Making a bootstrap see the offset charge of three capacitively coupled Josephson junctions

Superconducting islands 1, 2 and 3 and the ground, 0, are joined by the junctions 1–0 (area 2), 1–2 and 3–0. A junction of the default area, 1, has capacitance C and Josephson energy 1, in units of e²/2C. A further capacitance 0.5C joins each of 1–2 and 2–3. H = 4(n − g)ᵀc⁻¹(n − g) + V, where c is the capacitance matrix in units of C, nⱼ = −i ∂/∂φⱼ counts Cooper pairs, with no cut-off, the offset charges are g = (0.5, 0.75, 0.75), and
  V = −2 cos φ₁ − cos φ₃ − cos(φ₁ − φ₂).
Bound the ground energy E₀.

Bounds, including those on the charging energy, ε and the shift, are rounded outwards (lower ones down, upper ones up). Gaps and percentages come from the printed numbers.

Here c = [3.5, −1.5, 0; −1.5, 2, −0.5; 0, −0.5, 1.5], so the charging energy at g = 0 is 1.76n₁² + 2.88n₁n₂ + 0.96n₁n₃ + 3.36n₂² + 2.24n₂n₃ + 3.04n₃². With the offsets it is 1.76n₁² + 2.88n₁n₂ + 0.96n₁n₃ + 3.36n₂² + 2.24n₂n₃ + 3.04n₃² − 4.64n₁ − 8.16n₂ − 6.72n₃ + 6.74. With uⱼ = exp(iφⱼ), n − g has the same commutators as n, so squares alone can't prove more than the ground energy at g = 0. But charges are integers, which makes each of these products P nonnegative:
  n₁(n₁ − 1), n₂(n₂ − 1), n₃(n₃ − 1), (n₁ + n₂ − 1)(n₁ + n₂ − 2), (n₁ + n₃ − 1)(n₁ + n₃ − 2), (n₂ + n₃ − 1)(n₂ + n₃ − 2), (n₁ − n₃)(n₁ − n₃ + 1), (n₁ − n₂)(n₁ − n₂ + 1), (n₂ − n₃)(n₂ − n₃ − 1), (n₁ + n₂ + n₃ − 2)(n₁ + n₂ + n₃ − 3)

Subtracting
  0.6n₂(n₂ − 1) + 0.9n₃(n₃ − 1) + 0.1(n₂ + n₃ − 1)(n₂ + n₃ − 2)
leaves the charging energy 1.76n₁² + 2.88n₁n₂ + 0.96n₁n₃ + 2.66n₂² + 2.04n₂n₃ + 2.04n₃² − 4.64n₁ − 7.26n₂ − 5.52n₃ + 6.54, which is at least 0.2751 for all real n. Its offset can only raise the energy, so E₀ ≥ 0.2751 + min ε, where ε is the local energy of any exp F under 1.76n₁² + 2.88n₁n₂ + 0.96n₁n₃ + 2.66n₂² + 2.04n₂n₃ + 2.04n₃² + V. Take
  F = 0.6 cos φ₁ + 0.3 cos φ₃ + 0.4 cos(φ₁ − φ₂)
  ∂₁F = −0.6 sin φ₁ − 0.4 sin(φ₁ − φ₂)
  ∂₂F = 0.4 sin(φ₁ − φ₂)
  ∂₃F = −0.3 sin φ₃
  ε = −0.5318 − 0.944 cos φ₁ − 0.0768 cos φ₂ − 0.388 cos φ₃ + 0.3168 cos 2φ₁ + 0.0864 cos(φ₁ + φ₃) − 0.0864 cos(φ₁ − φ₃) − 0.384 cos(φ₁ − φ₂) + 0.0918 cos 2φ₃ + 0.0768 cos(2φ₁ − φ₂) − 0.0648 cos(φ₁ − φ₂ + φ₃) + 0.0648 cos(φ₁ − φ₂ − φ₃) + 0.1232 cos(2φ₁ − 2φ₂)
A sum of squares proves ε ≥ −1.86, so E₀ ≥ −1.5849. With more harmonics,
  F = 0.77 cos φ₁ + 0.4 cos φ₃ − 0.04 cos 2φ₁ + 0.51 cos(φ₁ − φ₂) − 0.02 cos 2φ₃ − 0.02 cos(2φ₁ − 2φ₂)
  ε = −0.893725 − 0.536384 cos φ₁ − 0.125664 cos φ₂ − 0.15136 cos φ₃ + 0.240152 cos 2φ₁ + 0.013056 cos(φ₁ + φ₂) + 0.14784 cos(φ₁ + φ₃) − 0.14784 cos(φ₁ − φ₃) − 0.183184 cos(φ₁ − φ₂) − 0.001024 cos 2φ₂ − 0.108416 cos 3φ₁ − 0.01536 cos(2φ₁ + φ₃) + 0.01536 cos(2φ₁ − φ₃) + 0.125664 cos(2φ₁ − φ₂) − 0.014784 cos(φ₁ + 2φ₃) + 0.014784 cos(φ₁ − 2φ₃) − 0.11016 cos(φ₁ − φ₂ + φ₃) + 0.11016 cos(φ₁ − φ₂ − φ₃) + 0.009856 cos(φ₁ − 2φ₂) − 0.03264 cos 3φ₃ + 0.005632 cos 4φ₁ − 0.013056 cos(3φ₁ − φ₂) + 0.001536 cos(2φ₁ + 2φ₃) − 0.001536 cos(2φ₁ − 2φ₃) + 0.077077 cos(2φ₁ − 2φ₂) + 0.011016 cos(φ₁ − φ₂ + 2φ₃) − 0.011016 cos(φ₁ − φ₂ − 2φ₃) + 0.001632 cos 4φ₃ − 0.009856 cos(3φ₁ − 2φ₂) + 0.00864 cos(2φ₁ − 2φ₂ + φ₃) − 0.00864 cos(2φ₁ − 2φ₂ − φ₃) + 0.001024 cos(4φ₁ − 2φ₂) − 0.031416 cos(3φ₁ − 3φ₂) − 0.000864 cos(2φ₁ − 2φ₂ + 2φ₃) + 0.000864 cos(2φ₁ − 2φ₂ − 2φ₃) + 0.001232 cos(4φ₁ − 4φ₂)
Now ε ≥ −1.66, so E₀ ≥ −1.3849. On the charge states (−1, 1, 1), (0, 1, 0), (0, 1, 1), (1, 0, 1), (1, 1, 0), (1, 1, 1),
  H = [3.06, 0, −1, 0, 0, 0; 0, 1.94, −0.5, 0, −1, 0; −1, −0.5, 0.5, −0.5, 0, −1; 0, 0, −0.5, 1.14, 0, 0; 0, −1, 0, 0, 1.94, −0.5; 0, 0, −1, 0, −0.5, 1.46],
and the vector (0.27, 0.28, 1, 0.29, 0.22, 0.54) gives E₀ ≤ −0.59.

Level L imposes ⟨O†O⟩ ≥ 0 on products of up to L of V's exponentials, or up to L − 1 and one charge, and ⟨O†PO⟩ ≥ 0 on products of up to L − 1. The duals are checked exactly. The gap is the distance to the best upper bound, relative to the shift E₀(g) − E₀(0) ≈ 0.266.

L | free moments | lower bound without P | with P | gap | seconds
1 | 30 | −1.57 | −1.45 | 2.0 | 0.03
2 | 238 | −1.2146 | −0.9623 | 0.16 | 2

A trial state with all |nⱼ| ≤ 9 gives E₀ ≤ −0.920. At g = 0, the last bound without P and a similar trial state put E₀(0) in [−1.2146, −1.1863], so the shift lies in [0.2240, 0.2946]. At level 2 the heaviest term with P is about 1.0 O†PO, with P = n₃(n₃ − 1) and O ≈ 1 + 0.1u₁ − 0.1u₃ − 0.1u₃⁻¹ − 0.1u₁u₂⁻¹ + 0.1u₁⁻¹u₂, rounded to tenths and without any smaller terms.

kept at level 2 (selected cases) | lower bound | part of the full gain
no P | −1.2146 | 0%
only ⟨P⟩ ≥ 0 | −1.0966 | 46.8%
only single islands' P | −0.9754 | 94.8%
only P = n₁(n₁ − 1) | −1.1961 | 7.3%
only P = n₂(n₂ − 1) | −1.1374 | 30.6%
only P = n₃(n₃ − 1) | −1.0891 | 49.7%
only P = (n₁ + n₂ − 1)(n₁ + n₂ − 2) | −1.1994 | 6.0%
only P = (n₁ + n₃ − 1)(n₁ + n₃ − 2) | −1.2125 | 0.8%
only P = (n₂ + n₃ − 1)(n₂ + n₃ − 2) | −1.0960 | 47.0%
only P = (n₁ + n₂ + n₃ − 2)(n₁ + n₂ + n₃ − 3) | −1.2146 | 0%
everything | −0.9623 | 100%

The last optimum without P has ⟨n⟩ = g, and its least ⟨P⟩ is ⟨n₃(n₃ − 1)⟩ = −0.13, which no integer charge allows.

As the first offset varies, with the products P shifted to follow it:

g₁ | E₀, from level 2 and a trial state
0 | [−0.955, −0.913]
0.2 | [−0.973, −0.932]
0.4 | [−0.972, −0.929]
0.6 | [−0.947, −0.909]
0.8 | [−0.932, −0.898]